TM gap above band 4 of a rectangular photonic crystal of round rods, with plane group pg

Light in the plane of an infinite crystal obeys −∇²E = (2πν)² εE, for the field perpendicular to the plane, where ν is 1 over the vacuum wavelength. The cell is spanned by perpendicular vectors of lengths 1 and 1.25. With centres in fractional coordinates, ε = 6 in discs of radius 0.15 centred at (0.45, 0.45) and (0.55, 0.95); ε = 6 in discs of radius 0.11 centred at (0, 0.4) and (0, 0.9); and ε = 1 elsewhere. Bound max ν₄(k) and min ν₅(k) over the Brillouin zone.

Bounds, including that on |k|, are rounded outwards (lower ones down, upper ones up). So are the percentages that bound gap/midgap, which come from the printed bounds on ν.

Wave vectors are listed in the reciprocal basis, so exp(2πi G·r) is periodic for integers G = (h, j), and |G|² = h² + 0.64j². The discs fill f = 2×π×0.15²/1.25 ≈ 0.1131 and 2×π×0.11²/1.25 ≈ 0.06082 of the cell. So ε has mean 1.870 and Fourier coefficients 5 × Σ f F S, where F = 2J₁(x)/x at x = 2π|G| × radius, and S is the mean of exp(−2πi G·r) over the centres. These are the first few, with each entry calculated from unrounded values:

G | G² | x | F | S | coefficient
(0, 1) | 0.64 | 0.75, 0.55 | 0.931, 0.962 | 0, 0 | 0
(1, 0) | 1 | 0.94, 0.69 | 0.893, 0.941 | −0.951, 1 | −0.194
(1, 1) | 1.64 | 1.21, 0.89 | 0.829, 0.905 | −0.095 + 0.294i, 0 | −0.045 + 0.138i
(0, 2) | 2.56 | 1.51, 1.11 | 0.741, 0.855 | 0.809 + 0.588i, 0.309 + 0.951i | 0.420 + 0.494i
(1, 2) | 3.56 | 1.78, 1.30 | 0.654, 0.802 | −0.769 − 0.559i, 0.309 + 0.951i | −0.209 + 0.025i
(2, 0) | 4 | 1.88, 1.38 | 0.617, 0.779 | 0.809, 1 | 0.519
(2, 1) | 4.64 | 2.03, 1.49 | 0.566, 0.747 | 0.182 − 0.559i, 0 | 0.058 − 0.179i

Write [g] for a function's matrix in the kept plane waves. Ritz's method, with [ε], gives upper bounds. By Cauchy–Schwarz, multiplication by a positive g is at least the operator that is [1/g]⁻¹ on those waves and 0 on the rest. Apply that to g = c − ε, with a constant c > 6. The omitted waves then decouple and see ε = c. So replacing [ε] by c − [1/g]⁻¹ gives lower bounds, so long as each omitted wave has |k + G|² ≥ cν².

Symmetry and time reversal leave 1/4 of the zone, a quadrilateral with corners Γ = (0, 0), Y = (0, 1/2), X = (1/2, 0) and S = (1/2, 1/2). There |k| ≤ 0.641, so c = (least omitted |G| − 0.641)²/0.95², rounded down, serves up to ν = 0.95. Where a coarse search puts the edges:

waves | next G² | c | ν₄ at (0, 1/8) | ν₅ at Γ | time
15 | 4 | 2.04 | ≤ 0.676, no lower bound | ≤ 0.760, no lower bound | 5 ms
47 | 11.56 | 8.43 | [0.615, 0.652] | [0.692, 0.740] | 20 ms
133 | 35.24 | 31 | [0.6445, 0.6485] | [0.7308, 0.7347] | 0.2 s
353 | 89.96 | 86.6 | [0.64734, 0.64807] | [0.73349, 0.73426] | 1.3 s

With 353 waves, the symmetry points and corners have:

k | vacuum ν² | ν₄ | ν₅
Γ | 0, 16/25 (×2), 1 (×2) | [0.646, 0.648] | [0.733, 0.735]
Y | 4/25 (×2), 29/25 (×4) | [0.624, 0.626] | [0.852, 0.855]
X | 1/4 (×2), 0.89 (×4) | [0.597, 0.598] | [0.790, 0.792]
S | 0.41 (×4), 1.69 (×4) | [0.478, 0.479] | [0.893, 0.895]

The quadratic form is convex in k. So on a triangle, the top Ritz value in the centre's four lowest states is greatest at a corner, and bounds ν₄ from above. Five triangles give ν₄ ≤ 0.6835:

corners | its ν there
Γ, Y, (1/4, 1/4) | 0.6800, 0.6486, 0.6317
Γ, (1/4, 0), (1/4, 1/4) | 0.6690, 0.6375, 0.6358
(1/4, 0), X, (1/4, 1/4) | 0.6385, 0.6109, 0.6234
(1/4, 1/4), Y, S | 0.6171, 0.6835, 0.5050
(1/4, 1/4), X, S | 0.6194, 0.6390, 0.5015

For ν₅, take the lower-bound form, replace it by its tangent in k at the centre, and add a large penalty, of rank four, on its own four lowest states there. The least eigenvalue is then at most ν₅², and concave in k, so it's least at a corner. Five triangles give ν₅ ≥ 0.6895:

corners | its ν there
Γ, (0, 1/4), (1/4, 1/4) | 0.7034, 0.7706, 0.7717
Γ, X, (1/4, 1/4) | 0.6895, 0.7560, 0.7733
(0, 1/4), Y, (1/4, 1/4) | 0.7715, 0.8370, 0.7795
(1/4, 1/4), Y, S | 0.7842, 0.8054, 0.8664
(1/4, 1/4), X, S | 0.7814, 0.7504, 0.8704

Now bisect the worst cell repeatedly, each half keeping its parent's bound if that is better.

triangles | max ν₄ ≤ | min ν₅ ≥ | gap/midgap ≥ | time
2 + 2 | 0.7307 | 0.6367 | not proved | 0.8 s
5 + 5 | 0.6835 | 0.6895 | 0.8% | 2.4 s
20 + 20 | 0.6506 | 0.7324 | 11.8% | 9.9 s
80 + 80 | 0.6481 | 0.7334 | 12.3% | 41 s

So 0.6481 < ν < 0.7334 has no TM mode. Conversely ν₄ ≥ 0.64734 at (0, 1/8) and ν₅ ≤ 0.73426 at Γ, which encloses both edges and limits the ratio to 12.6%. Before rounding, the cutoff's uncertainty in those two levels makes up nearly all of the enclosures' combined width. Those two Ritz states hold 80% and 44% of their electric energy where ε = 6.

TE modes fill this gap: band 3 runs from below 0.573 at S to above 0.87 at Y.

With 147 waves and other sizes:

radius | max ν₄ | min ν₅
0.135, 0.095 | [0.680, 0.687] | [0.763, 0.769]
0.145, 0.105 | [0.654, 0.661] | [0.740, 0.747]
0.155, 0.115 | [0.630, 0.637] | [0.717, 0.724]
0.165, 0.125 | [0.611, 0.616] | [0.693, 0.700]

Raising ε anywhere lowers every frequency, so 0.687 < ν < 0.693 stays free of TM modes even if each radius errs independently by up to 0.015.